Random pinning in a harmonic tetragonal lattice: the zero-point energy

Atoms of mass 1 on the infinite tetragonal lattice (square layers directly above one another) have one displacement x each. A site has 4 in-plane bonds and 2 interlayer bonds. A bond costs ½K(x_i − x_j)², with K = 4 (in-plane) and 1 (interlayer), and each site has a tether 4x². Independently, with probability 1/2, each tether is removed.
Bound the quantum ground-state energy per atom, e, with ħ = 1.

Bounds and ranges, including those in percent, are rounded outwards (lower ends down, upper ends up). Gaps and other percentages come from the printed bounds.

Let ξ = 1 or 0 be the factor on a tether's stiffness, so that ξ_k = ⟨ξᵏ⟩ = 1/2 for every k ≥ 1. With D the force-constant matrix in mass-weighted coordinates, e = ½ tr √D per atom. This is 2.515803 to 2.515804 if every ξ = 1, and 2.054212 to 2.054310 if every ξ = 0. It is jointly concave in the ξ's and, as a trace norm, jointly convex in their square roots. By Jensen's inequality, the uniform crystal with ξ = 1/2 gives e ≤ 2.301, and that with ξ = 1/4 = ⟨√ξ⟩² gives e ≥ 2.182. Raising one ξ lowers D^(−1/2), and with it the slope of e in any other, so e is also concave in the probability. Two pure domains thus give e ≥ 1/2 × 2.515803 + 1/2 × 2.054212 ≥ 2.285.

At most μ₀ = 1 mode per atom can have ω > 0. The moments μ_k = tr Dᵏ per atom are sums over closed walks on the atoms. Staying has the weight (18 + 8ξ)/m, and stepping along a bond −K/m. Using one tether j times brings a factor ξ_j:
μ₁ = 18 + 8ξ₁ = 22
μ₂ = 390 + 288ξ₁ + 64ξ₂ = 566
μ₃ = 9396 + 9360ξ₁ + 3456ξ₂ + 512ξ₃ = 16060
μ₄ = 243270 + 300672ξ₁ + 141312ξ₂ + 8448ξ₁² + 36864ξ₃ + 4096ξ₄ = 486854

Now 2e sums ω over the modes, and μ_k sums ω²ᵏ. By Hölder's inequality, e ≤ ½√(μ₀μ₁) ≤ 2.3453 and e ≥ ½√(μ₁³/μ₂) ≥ 2.1686. Polynomials that are nonnegative for ω ≥ 0 and have no odd power beyond ω, summed over the modes, do better:
(ω − 4)²(ω − 6)²(ω² + 20ω + 124) = ω⁶ − 128ω⁴ + 9328ω² − 48000ω + 71424 ≥ 0, so 96000e ≤ 71424μ₀ + 9328μ₁ − 128μ₂ + μ₃, or e ≤ 2.2943.
ω(ω − 4)²(ω − 6)²(31ω³ + 620ω² + 4444ω + 12000) = 31ω⁸ − 3368ω⁶ + 137968ω⁴ − 3200256ω² + 6912000ω ≥ 0, so 13824000e ≥ 3200256μ₁ − 137968μ₂ + 3368μ₃ − 31μ₄, or e ≥ 2.2651.

Such polynomials with n double roots need the moments up to μ_2n, and the best roots are Gauss nodes. The moments are exact, from an expansion in the fluctuations of ξ with the listed number of terms.
n | μ_2n/μ_(2n−1) | terms | e ≥ | e ≤ | gap/upper bound | seconds from n − 1 to n
2 | 30.3 | 38 | 2.2672 | 2.2927 | 1.1% | 0.003
3 | 32.9 | 154 | 2.2829 | 2.2885 | 0.24% | 0.005
4 | 34.6 | 596 | 2.28640 | 2.28786 | 0.064% | 0.008
5 | 35.7 | 2260 | 2.28730 | 2.28774 | 0.019% | 0.02
6 | 36.5 | 8445 | 2.287572 | 2.287705 | 0.0058% | 0.07
8 | 37.6 | 114658 | 2.287681 | 2.287696 | 0.00066% | 1
9 | 37.9 | 418762 | 2.287690 | 2.287695 | 0.00022% | 5
In all, 2.287690 ≤ e ≤ 2.287695.

The random mixture lies 0.115% to 0.118% above two pure domains. At other probabilities, with n = 9:
probability | μ₁ | μ₂ | e ≥ | e ≤ | excess over domains
0.1 | 25.2 | 706.8 | 2.470493 | 2.470494 | 0.033% to 0.035%
0.25 | 24 | 654 | 2.402252 | 2.402253 | 0.075% to 0.077%
0.75 | 20 | 478 | 2.171856 | 2.171892 | 0.100% to 0.106%
0.9 | 18.8 | 425.2 | 2.101509 | 2.101631 | 0.04% to 0.06%